Quantum Max Cut on a bipartite graph with 14 vertices and 24 edges

On 14 qubits, hᵢⱼ = (1 − SWAPᵢⱼ)/2 projects on a singlet. Bound the top eigenvalue λ of Σ hᵢⱼ over the 24 edges 1–2, 1–10, 1–13, 2–3, 2–11, 3–4, 3–10, 4–5, 4–9, 4–12, 5–6, 5–10, 6–7, 6–14, 7–8, 7–10, 8–9, 8–11, 9–10, 10–11, 10–12, 10–14, 12–13, 13–14.

Bounds are rounded outwards (lower ones down, upper ones up). Percentages come from the printed bounds, and the share of λ that the cut achieves is rounded down.

Any state's score bounds λ from below. A maximum cut, {1,3,5,7,9,11,12,14} | {2,4,6,8,10,13}, takes every edge, and scores 24/2 as a product state. Singlets on the matching 2–11, 4–12, 5–6, 7–8, 9–10, 13–14 leave 1/4 on the other edges, and score 6 + 18/4 = 10.5.

From above, a star of d edges has Σh ≤ (d+1)/2, so the positive parts of 2⟨h⟩ − 1 form a fractional matching. Its dual, yᵢ + yⱼ ≥ 1 with y = 1 on {2,4,6,8,10,13} (0 elsewhere), gives λ ≤ (24 + 6)/2 = 15.

Squares of Hermitian operators are nonnegative, and expand by h² = h and {hᵢⱼ, hᵢₖ} = (hᵢⱼ + hᵢₖ − hⱼₖ)/2. Images are under the 8 symmetries generated by (2 13)(3 12)(5 9)(6 8)(11 14) and (1 11)(7 14)(8 13)(9 12).
  (2 − (h₁,₂ + h₂,₃ + h₂,₁₁))² = 4 − 2(h₁,₂ + h₂,₃ + h₂,₁₁) − 0.5(h₁,₃ + h₁,₁₁ + h₃,₁₁), weight 45, 4 images
  (5 − 2(h₃,₄ + h₄,₅ + h₄,₉ + h₄,₁₂))² = 25 − 10(h₃,₄ + h₄,₅ + h₄,₉ + h₄,₁₂) − 2(h₃,₅ + h₃,₉ + h₃,₁₂ + h₅,₉ + h₅,₁₂ + h₉,₁₂), weight 9
  (9 − 2(h₁,₁₀ + h₃,₁₀ + h₅,₁₀ + h₇,₁₀ + h₉,₁₀ + h₁₀,₁₁ + h₁₀,₁₂ + h₁₀,₁₄))² ≤ 81 − 18(h₁,₁₀ + h₃,₁₀ + h₅,₁₀ + h₇,₁₀ + h₉,₁₀ + h₁₀,₁₁ + h₁₀,₁₂ + h₁₀,₁₄) (non-edges dropped), weight 5
The weighted sum is ≥ 0, with constant 4×45×4 + 9×25 + 5×81 = 1350. Dropping non-edges, each coefficient of −h should reach 90:
  8 edges like 1–2: 45×2 = 90
  1–10, 7–10, 10–11, 10–14: 5×18 = 90
  2–3, 5–6, 8–9, 12–13: 45×2 = 90
  3–4, 4–5, 4–9, 4–12: 9×10 = 90
  3–10, 5–10, 9–10, 10–12: 5×18 = 90
So λ ≤ 1350/90 = 15.

Diagonalization certifies 14.4640 ≤ λ ≤ 14.4641. Measured from the lower end, the stars are 3.7% off and these squares 3.7%. At level k of a hierarchy, a semidefinite program finds the best sum of squares of degree-k polynomials in Paulis or swaps:
  Pauli level 1 (20 moments): λ ≤ 24.0001, 66% off
  swap level 1 (449 moments, 0.2 s): λ ≤ 14.5904, 0.87% off
  Pauli level 2 (449 moments, 0.6 s): λ ≤ 14.5246, 0.42% off

Uncertified ⟨h⟩ at swap level 1 (in brackets, the top eigenstate), for one edge of each symmetry class: 0.65 (0.64) on 1–2, 0.54 (0.54) on 1–10, 0.66 (0.65) on 2–3, 0.61 (0.60) on 3–4, 0.55 (0.55) on 3–10.

Total spin 7 scores 0. For each lower total spin S, the top eigenvalue, and its bound from swap level 1 with ⟨hS²⟩ = S(S+1)⟨h⟩ imposed:
  S = 6, irrep [13,1], dimension 14 − 1 = 13: x/2 ≈ 4.739, where x⁴ − 21x³ + 150x² − 428x + 392 = 0; bound 4.739
  S = 5, irrep [12,2], dimension 91 − 14 = 77: 7.520; bound 7.616
  S = 4, irrep [11,3], dimension 364 − 91 = 273: 9.892; bound 10.179
  S = 3, irrep [10,4], dimension 1001 − 364 = 637: 11.900; bound 12.259
  S = 2, irrep [9,5], dimension 2002 − 1001 = 1001: 13.448; bound 13.714
  S = 1, irrep [8,6], dimension 3003 − 2002 = 1001: 14.464; bound 14.562
  S = 0, irrep [7,7], dimension 3432 − 3003 = 429: 13.217; bound 13.567
Only S = 1 has a bound reaching λ.

By the printed squares alone, the cut achieves 12/15 ≥ 80.0% of λ.